LiBe⁶⁺ at a bond length of 0.6, 3pπ state: a lower bound for an excited state, by cutting at its nodes

An electron moves around two fixed nuclei on the z axis: A, of charge 4, at z = −0.3, and B, of charge 3, at z = 0.3. Its distances are a from A and b from B. In atomic units, without the constant Coulomb energy between A and B,
  H = −∇²/2 + V, with V = −4/a − 3/b.
Use the prolate spheroidal coordinates λ = 5(a + b)/3 and μ = 5(a − b)/3, and let p = λ² − μ², so that λ ≥ 1, −1 ≤ μ ≤ 1 and V = 10μ/(3p) − 70λ/(3p). The eigenfunctions with angular momentum 1 about the axis can be taken to be (x + iy) times a function of λ times a function of μ. E is the energy of the one with one node in λ and no nodes in μ, named here by its united-atom limit. Numerically, E ≈ −2.44944 (computed). The task is to prove E ≥ −2.454 without a basis set.

With the factor x + iy taken out, 0.18p(H + 2.454) acts as the sum of
  L = −(λ² − 1)∂²/∂λ² − 4λ∂/∂λ + 0.44172λ² − 4.2λ and
  M = −(1 − μ²)∂²/∂μ² + 4μ∂/∂μ + 0.6μ − 0.44172μ².
Let F be L's eigenvalue with one node, and G be M's with no nodes. If −2.454 is replaced by a higher energy, F + G falls, because p > 0, and it vanishes at E. So the claim is that F + G ≥ 0. Numerically F ≈ 0.1225 and G ≈ −0.1080, so the two lower bounds can afford to lose 0.0145 between them.

To bound an eigenvalue with n nodes, cut the range at any n points. Vanishing there is n conditions, so by the min–max principle the eigenvalue is at least the lowest of the pieces' own lowest eigenvalues, for functions that vanish at the cuts. Nothing is lost if the cuts are at the true nodes. By Barta's inequality, a piece's lowest eigenvalue is at least the infimum of w = Lφ/φ, or Mφ/φ, for any smooth φ that is positive inside it. Take φ to be exp(−S) times a factor that vanishes at the cuts, with separate coefficients in S on each piece. Each round works on one variable, and first tries moving its cuts, if any are free to move. If there are none, or that wins back too little of the loss, it adds a term instead. The terms to try are drawn at random from a short list. They are judged by the total over the pieces, since moving the cuts can share out a gain. Optimized values are only computed. The losses come from the printed numbers, as does the final percentage, which is rounded up.

A hydrogen-like 3p orbital with this energy has its radial node at r ≈ 0.903. At that distance from the axis in the midplane, λ = √(1 + 100r²/9), so first cut at λ = 3.2. With only λ in S, some piece has no bound (computed), so include ln(λ) too.
On 1 ≤ λ ≤ 3.2, with φ = (3.2 − λ) exp(−αλ − β ln(λ)),
  w = −β(λ² − 1)/λ² + 4β + (4α − 4.2)λ + 0.44172λ² − 2β(λ² − 1)/(λ(3.2 − λ)) − 2α(λ² − 1)/(3.2 − λ) + 4λ/(3.2 − λ) − (β/λ + α)²(λ² − 1).
The best choice is α ≈ 0.691 and β ≈ −0.029, for which inf w ≈ 0.71.
On λ ≥ 3.2, with φ = (λ − 3.2) exp(−αλ − β ln(λ)),
  w = −β(λ² − 1)/λ² + 4β + (4α − 4.2)λ + 0.44172λ² + 2β(λ² − 1)/(λ(λ − 3.2)) + 2α(λ² − 1)/(λ − 3.2) − 4λ/(λ − 3.2) − (β/λ + α)²(λ² − 1).
The best choice is α ≈ 0.619 and β ≈ 0.236, for which inf w ≈ −1.04.

μ needs no cut.
On −1 ≤ μ ≤ 1, with φ = exp(−αμ),
  w = −α²(1 − μ²) + (0.6 − 4α)μ − 0.44172μ².
The best choice is α ≈ 0.150, for which inf w ≈ −0.44.

Round 1. The bounds lose 1.2 on F and 0.33 on G, so work on F. The lowest piece is λ ≥ 3.2. A piece's level rises as it shrinks, so adjust the cut numerically, towards equal bounds. Rounded, the new cut is at λ = 3.4833, and inf w on the pieces is 0.1110 and 0.1109.

Round 2. The bounds lose 0.012 on F and 0.33 on G, so work on G. The best S is about 0.15μ, for which w is −0.36, −0.13, −0.02, −0.09 and −0.29 at μ = −0.9, −0.5, 0, 0.4 and 0.8. Try another term in S:
  term | inf w
  1/(2 − μ) | −0.172
  ln(1 + μ²) | −0.163
  μ³ | −0.442
  ln(2 − μ) | −0.145
  1/(2 + μ) | −0.190
Keep ln(2 − μ), so that S = αμ + β ln(2 − μ).

Round 3. The bounds lose 0.012 on F and 0.037 on G, so work on G. The best S is about 0.3675μ + 0.43 ln(2 − μ), for which w is −0.127, −0.100, −0.131, −0.138 and 0.060 at μ = −0.9, −0.5, 0, 0.4 and 0.8. Try another term in S:
  term | inf w
  ln(1 + μ²) | −0.1365
  μ⁶ | −0.1331
  μ⁴ | −0.1317
  ln(2 + μ) | −0.1159
  1/(2 − μ) | −0.1219
Keep ln(2 + μ), so that S = αμ + β ln(2 − μ) + γ ln(2 + μ).

Round 4. The bounds lose 0.012 on F and 0.0079 on G, so work on F. An attempt to move the cut gains little. The piece whose bound is furthest below its own computed level is 1 ≤ λ ≤ 3.4833, where the best S is about 0.6416λ − 0.077 ln(λ), for which w is 0.120, 0.119, 0.111, 0.165 and 0.697 at λ = 1.1, 1.7, 2.2, 2.8 and 3.3. Try another term in S:
  term | inf w on each piece
  λ³ | 0.1174, 0.1109
  ln(1 + λ) | 0.1226, 0.1208
  1/λ | 0.1225, 0.1214
On the unbounded piece, λ² or λ³ would send w to −∞, so neither is ever used there, and the last entry in such a row is just the old bound.
Keep 1/λ, which has the highest total, so that S = αλ + β ln(λ) + γ/λ.

The bounds are now about 0.1214 and −0.1159, whose sum is safely positive. So it is enough to prove F ≥ 0.119 and G ≥ −0.119. On each piece, try subsets of the terms, and keep the fewest that leave room for rounding. Round their coefficients one at a time, optimizing the rest again. With these rounded coefficients, each piece's inequality is one for a polynomial on an interval, and is proved by Bernstein subdivision:
  1 ≤ λ ≤ 3.4833: φ = (3.4833 − λ) exp(−S) with S = 0.659λ − 0.13 ln(λ) − 0.04/λ gives w ≥ 0.119
  λ ≥ 3.4833: φ = (λ − 3.4833) exp(−S) with S = 0.66457λ − 0.158 ln(λ) − 0.08/λ gives w ≥ 0.119
  −1 ≤ μ ≤ 1: φ = exp(−S) with S = 0.184μ + 0.2 ln(2 − μ) + 0.14 ln(2 + μ) gives w ≥ −0.119
Hence F + G ≥ 0, and E ≥ −2.454, which is within 0.19% of the computed E.